A rotor, row by row in Fourier space

(a) A particle on a ring has H = (p − 1/2)² + V on 2π-periodic functions, with p = −i d/dθ and V = −2 cos θ − (1/2) cos 2θ. Enclose its lowest energy E₀.
(b) As in (a), with V = −2 cos θ − cos 2θ.

Bounds are rounded outwards (lower ones down, upper ones up). Gaps and percentages come from the rounded numbers as printed.

(a) On e^(inθ), H has the diagonal dₙ = (n − 1/2)², with −1 at distance 1 and −1/4 at distance 2. For weights wₙ > 0, 2|ab| ≤ ta² + b²/t with t = wₘ/wₙ on each link shows that H ≥ E if (dₙ − E)wₙ ≥ Σ|Hₙₘ|wₘ, summed over m ≠ n, in every row. Start from w = 1 and raise the weights to the least integers that work.

For E = −3/2 the weights are 2, 2 at n = 0, …, 1, and by symmetry half the rows suffice:
  n = 1: (7/4)·2 = 7/2 ≥ (2 + 1) + (1/4)(1 + 1) = 7/2
Further out w = 1, the left side is at least 15/4 and the right at most 15/4. So E₀ ≥ −3/2 = −1.5.

For E = −32/25 the weights are 2, 8, 20, 20, 8, 2 at n = −2, …, 3, and by symmetry half the rows suffice:
  n = 1: (153/100)·20 = 153/5 ≥ (20 + 8) + (1/4)(8 + 2) = 61/2
  n = 2: (353/100)·8 = 706/25 ≥ (20 + 2) + (1/4)(20 + 1) = 109/4
  n = 3: (753/100)·2 = 753/50 ≥ (8 + 1) + (1/4)(20 + 1) = 57/4
Further out w = 1, the left side is at least 1353/100 and the right at most 21/4. So E₀ ≥ −32/25 = −1.28.

The amplitudes 1, 4, 10, 10, 4, 1 from n = −2 give E₀ ≤ [25/4 + 36 + 25 + 25 + 36 + 25/4 − 2(4 + 40 + 100 + 40 + 4) − (1/2)(10 + 40 + 40 + 10)]/(1 + 16 + 100 + 100 + 16 + 1) = −583/468 < −1.2457.

So −1.2800 ≤ E₀ ≤ −1.2457, a gap of 2.7% of the zero-point energy (1.25). Numerically (uncertified) E₀ ≈ −1.25000. On the same scale the lower bounds −1.5000 and −1.2800 miss it by 20% and 2.4%, and the upper by 0.34%.

(b) On e^(inθ), H has the diagonal dₙ = (n − 1/2)², with −1 at distance 1 and −1/2 at distance 2.

For E = −5/3 the weights are 2, 4, 4, 2 at n = −1, …, 2, and by symmetry half the rows suffice:
  n = 1: (23/12)·4 = 23/3 ≥ (4 + 2) + (1/2)(2 + 1) = 15/2
  n = 2: (47/12)·2 = 47/6 ≥ (4 + 1) + (1/2)(4 + 1) = 15/2
Further out w = 1, the left side is at least 95/12 and the right at most 11/2. So E₀ ≥ −5/3 > −1.667.

For E = −3/2 the weights are 3, 9, 20, 20, 9, 3 at n = −2, …, 3, and by symmetry half the rows suffice:
  n = 1: (7/4)·20 = 35 ≥ (20 + 9) + (1/2)(9 + 3) = 35
  n = 2: (15/4)·9 = 135/4 ≥ (20 + 3) + (1/2)(20 + 1) = 67/2
  n = 3: (31/4)·3 = 93/4 ≥ (9 + 1) + (1/2)(20 + 1) = 41/2
Further out w = 1, the left side is at least 55/4 and the right at most 9. So E₀ ≥ −3/2 = −1.5.

The amplitudes 1, 3, 7, 7, 3, 1 from n = −2 give E₀ ≤ [25/4 + 81/4 + 49/4 + 49/4 + 81/4 + 25/4 − 2(3 + 21 + 49 + 21 + 3) − (7 + 21 + 21 + 7)]/(1 + 9 + 49 + 49 + 9 + 1) = −345/236 < −1.461.

So −1.500 ≤ E₀ ≤ −1.461, a gap of 2.5% of the zero-point energy (1.53). Numerically (uncertified) E₀ ≈ −1.4727. On the same scale the lower bounds −1.667 and −1.500 miss it by 13% and 1.8%, and the upper by 0.76%.